Where Temple's bound loses for ¹A₁, ³B₂ and ¹B₂ in Li₂H₂⁶⁺ (cis chain, R = 1.25 bohr)

Two electrons move in the continuum around fixed nuclei: H(1), Li(1), Li(2) and H(2) form a chain with bonds R, bond angles of 120° and a dihedral angle of 0°, where R = 1.25. In atomic units Ĥ = h₁ + h₂ + 1/r₁₂, with h = −∇²/2 − 1/r_H(1) − 3/r_Li(1) − 3/r_Li(2) − 1/r_H(2). Energies omit the nuclear repulsion, 2·3/1.25 + 9/1.25 + 2·3/2.165 + 1/2.5 ≈ 15.171. The point group is C2v, with H(1) at (0, −1.25, 0.81), Li(1) at (0, −0.63, −0.27), Li(2) at (0, 0.63, −0.27) and H(2) at (0, 1.25, 0.81). In each of the sectors ¹A₁ (totally symmetric), ³B₂ (transforming like y) and ¹B₂, the levels are E₀ ≤ E₁ ≤ …, with each multiplet counted once. How is a trial function's residual spread over kinetic energy, and what does weighting it gain?

Bounds are rounded outwards (lower ones and ρ down, upper ones up), and gaps and percentages come from the printed numbers. Gaps, w and w·m are rounded up, and shares of ‖r‖² down.

Certified lower bounds on the levels of h include −8.640 (1a₁), −7.583 (1b₂), −4.664 (2a₁) and −3.912 (2b₂). Their sums bound the levels of Ĥ, as the repulsion is positive. Bazley's projection, 1/r₁₂ ≥ (Q r₁₂ Q)⁻¹ with Q spanned by the pairs of 34 orbitals, restores part of it:

sector | some low configurations without repulsion | Bazley's E₀ ≥ | Bazley's E₁ ≥
¹A₁ | (1a₁)² −17.280, (1b₂)² −15.166, 1a₁ 2a₁ −13.304 | −16.097 | −13.891
³B₂ | 1a₁ 1b₂ −16.223, 1a₁ 2b₂ −12.552, 1b₂ 2a₁ −12.247 | −15.432 | −11.944
¹B₂ | 1a₁ 1b₂ −16.223, 1a₁ 2b₂ −12.552, 1b₂ 2a₁ −12.247 | −14.596 | −11.935

For a normalized ψ of K symmetrized correlated Gaussians, λ = ⟨Ĥ⟩ is an upper bound and r = (Ĥ − λ)ψ is the residual. If λ < ρ ≤ E₁, then (Ĥ − E₀)(Ĥ − ρ) ≥ 0, which gives Temple's E₀ ≥ λ − ‖r‖²/(ρ − λ). Even with half its kinetic energy, h is certified to stay above −14.3. So with T the electrons' kinetic energy and any s > 0, Ĥ + c ≥ (T + s)/2 for c = 28.6 + s/2. Dividing the product by Ĥ + c discounts the residual's short wavelengths, and gives the weighted bound E₀ ≥ λ − μ(ρ + c)/(ρ − λ) for a certified μ ≥ 2⟨r|(T + s)⁻¹|r⟩. Both norms are rounded up far enough to cover the rounding of λ.

Both norms come from m(t) = ⟨r|exp(−tT)|r⟩, in which kinetic energies above about 1/t are damped: ‖r‖² = m(0), and μ must be at least 2∫exp(−st)m(t)dt over t > 0. That integrand is convex, so trapezoids overestimate it, and any μ ≥ Σ w·m will do. The weight w is exp(−st) times the lengths of the intervals beside t, with 2/s for the unbounded one. Each sector's first table has m for several bases, and that sum for the largest, all rounded up. Its second compares some smaller bases' gaps with their error, estimated by the height δ of their λ above the best one.

¹A₁ has ρ = −13.891, s = 5 and c = 31.1:

t | m, K = 16 | m, K = 64 | m, K = 256 | w | w·m
0 | 8.56 | 1.78 | 0.356 | 1.00×10⁻⁶ | 3.56×10⁻⁷
1×10⁻⁶ | not computed | not computed | 0.0108 | 5.00×10⁻⁶ | 5.40×10⁻⁸
5×10⁻⁶ | not computed | 0.315 | 0.00348 | 1.90×10⁻⁵ | 6.62×10⁻⁸
2×10⁻⁵ | not computed | 0.121 | 0.00136 | 9.50×10⁻⁵ | 1.30×10⁻⁷
0.0001 | 1.94 | 0.0416 | 0.000461 | 0.000480 | 2.22×10⁻⁷
0.0005 | 0.704 | 0.0131 | 0.000156 | 0.00190 | 2.97×10⁻⁷
0.002 | 0.247 | 0.00439 | 5.92×10⁻⁵ | 0.00941 | 5.58×10⁻⁷
0.01 | 0.0584 | 0.00122 | 1.53×10⁻⁵ | 0.0457 | 7.00×10⁻⁷
0.05 | 0.0118 | 0.000220 | 2.13×10⁻⁶ | 0.148 | 3.16×10⁻⁷
0.2 | 0.00181 | 2.39×10⁻⁵ | 1.90×10⁻⁷ | 0.203 | 3.86×10⁻⁸

The sum is at most 2.74×10⁻⁶. With μ = 2.74×10⁻⁶ and λ = −16.0267723 the gap is 2.74×10⁻⁶·17.209/2.1357723 ≤ 0.0000221, against Temple's 0.356/2.1357723 ≤ 0.167. So E₀ ∈ [−16.0267944, −16.0267723].

K | λ | δ | ‖r‖² | μ | Temple gap/δ | weighted gap/δ
1 | −15.152 | 0.875 | 41.2 | 1.38 | 37 | 22
2 | −15.708 | 0.319 | 39.7 | 0.535 | 68 | 16
4 | −15.926 | 0.101 | 28.0 | 0.200 | 136 | 17
8 | −16.003 | 0.0238 | 18.5 | 0.0508 | 368 | 17
16 | −16.0223 | 0.00447 | 8.56 | 0.0103 | 899 | 19

³B₂ has ρ = −11.944, s = 5 and c = 31.1:

t | m, K = 16 | m, K = 64 | m, K = 256 | w | w·m
0 | 7.85 | 1.14 | 0.348 | 2.00×10⁻⁷ | 6.96×10⁻⁸
2×10⁻⁷ | not computed | not computed | 0.0292 | 1.00×10⁻⁶ | 2.92×10⁻⁸
1×10⁻⁶ | not computed | not computed | 0.00564 | 4.80×10⁻⁶ | 2.71×10⁻⁸
5×10⁻⁶ | not computed | 0.115 | 0.00182 | 1.90×10⁻⁵ | 3.46×10⁻⁸
2×10⁻⁵ | not computed | 0.0537 | 0.000826 | 9.50×10⁻⁵ | 7.85×10⁻⁸
0.0001 | 0.972 | 0.0166 | 0.000343 | 0.000480 | 1.65×10⁻⁷
0.0005 | 0.324 | 0.00524 | 0.000134 | 0.00190 | 2.55×10⁻⁷
0.002 | 0.128 | 0.00186 | 4.68×10⁻⁵ | 0.00941 | 4.41×10⁻⁷
0.01 | 0.0353 | 0.000543 | 1.03×10⁻⁵ | 0.0457 | 4.71×10⁻⁷
0.05 | 0.00671 | 9.87×10⁻⁵ | 1.35×10⁻⁶ | 0.148 | 2.00×10⁻⁷
0.2 | 0.000781 | 1.03×10⁻⁵ | 1.33×10⁻⁷ | 0.203 | 2.70×10⁻⁸

The sum is at most 1.80×10⁻⁶. With μ = 1.80×10⁻⁶ and λ = −15.40192542 the gap is 1.80×10⁻⁶·19.156/3.45792542 ≤ 0.00000998, against Temple's 0.348/3.45792542 ≤ 0.101. So E₀ ∈ [−15.40193540, −15.40192542].

K | λ | δ | ‖r‖² | μ | Temple gap/δ | weighted gap/δ
4 | −15.345 | 0.0569 | 28.5 | 0.116 | 147 | 11
8 | −15.389 | 0.0129 | 14.1 | 0.0227 | 317 | 9.8
16 | −15.3994 | 0.00253 | 7.85 | 0.00585 | 898 | 13
32 | −15.40157 | 0.000355 | 2.92 | 0.000867 | 2379 | 14
64 | −15.401890 | 3.54×10⁻⁵ | 1.14 | 9.00×10⁻⁵ | 9313 | 14

¹B₂ has ρ = −11.935, s = 5 and c = 31.1:

t | m, K = 16 | m, K = 64 | m, K = 256 | w | w·m
0 | 8.25 | 1.78 | 0.355 | 1.00×10⁻⁶ | 3.55×10⁻⁷
1×10⁻⁶ | not computed | not computed | 0.0189 | 5.00×10⁻⁶ | 9.45×10⁻⁸
5×10⁻⁶ | not computed | not computed | 0.00553 | 1.90×10⁻⁵ | 1.06×10⁻⁷
2×10⁻⁵ | not computed | 0.130 | 0.00183 | 9.50×10⁻⁵ | 1.74×10⁻⁷
0.0001 | 1.77 | 0.0496 | 0.000560 | 0.000480 | 2.69×10⁻⁷
0.0005 | 0.757 | 0.0162 | 0.000206 | 0.00190 | 3.92×10⁻⁷
0.002 | 0.334 | 0.00525 | 8.88×10⁻⁵ | 0.00941 | 8.36×10⁻⁷
0.01 | 0.0789 | 0.00137 | 2.69×10⁻⁵ | 0.0457 | 1.23×10⁻⁶
0.05 | 0.0131 | 0.000259 | 4.67×10⁻⁶ | 0.148 | 6.92×10⁻⁷
0.2 | 0.00168 | 3.30×10⁻⁵ | 5.11×10⁻⁷ | 0.203 | 1.04×10⁻⁷

The sum is at most 4.26×10⁻⁶. With μ = 4.26×10⁻⁶ and λ = −14.4130605 the gap is 4.26×10⁻⁶·19.165/2.4780605 ≤ 0.0000330, against Temple's 0.355/2.4780605 ≤ 0.144. So E₀ ∈ [−14.4130935, −14.4130605].

K | λ | δ | ‖r‖² | μ | Temple gap/δ | weighted gap/δ
2 | −14.195 | 0.218 | 38.9 | 0.404 | 79 | 16
4 | −14.334 | 0.0791 | 22.1 | 0.129 | 116 | 13
8 | −14.386 | 0.0271 | 18.7 | 0.0490 | 282 | 14
16 | −14.4074 | 0.00566 | 8.25 | 0.0122 | 590 | 17
64 | −14.41296 | 0.000101 | 1.78 | 0.000261 | 7112 | 20

At most 2.72 m(t) of ‖r‖² can lie at kinetic energies T < 1/t, so the rest lies higher. That share is shown for the largest basis, using a lower bound on its ‖r‖². The table also gives the factors by which the error and the two norms fall as K grows, and the enclosure's width relative to the ionization energy (the ion's ground energy, from a separate trial function, less this level's upper bound: −8.632 + 16.026 = 7.394 for ¹A₁, −8.632 + 15.401 = 6.769 for ³B₂, −8.632 + 14.413 = 5.781 for ¹B₂).

sector | share of ‖r‖² | K | δ falls by | μ by | ‖r‖² by | width | seconds for the largest basis
¹A₁ | 1 − 2.72·0.0108/0.354 ≥ 91% at T > 1000000 | 4 → 16 | 23 | 19 | 3.3 | 0.00030% | 52
³B₂ | 1 − 2.72·0.0292/0.347 ≥ 77% at T > 5000000 | 16 → 64 | 71 | 65 | 6.9 | 0.00015% | 51
¹B₂ | 1 − 2.72·0.0189/0.354 ≥ 85% at T > 1000000 | 8 → 64 | 268 | 188 | 11 | 0.00057% | 45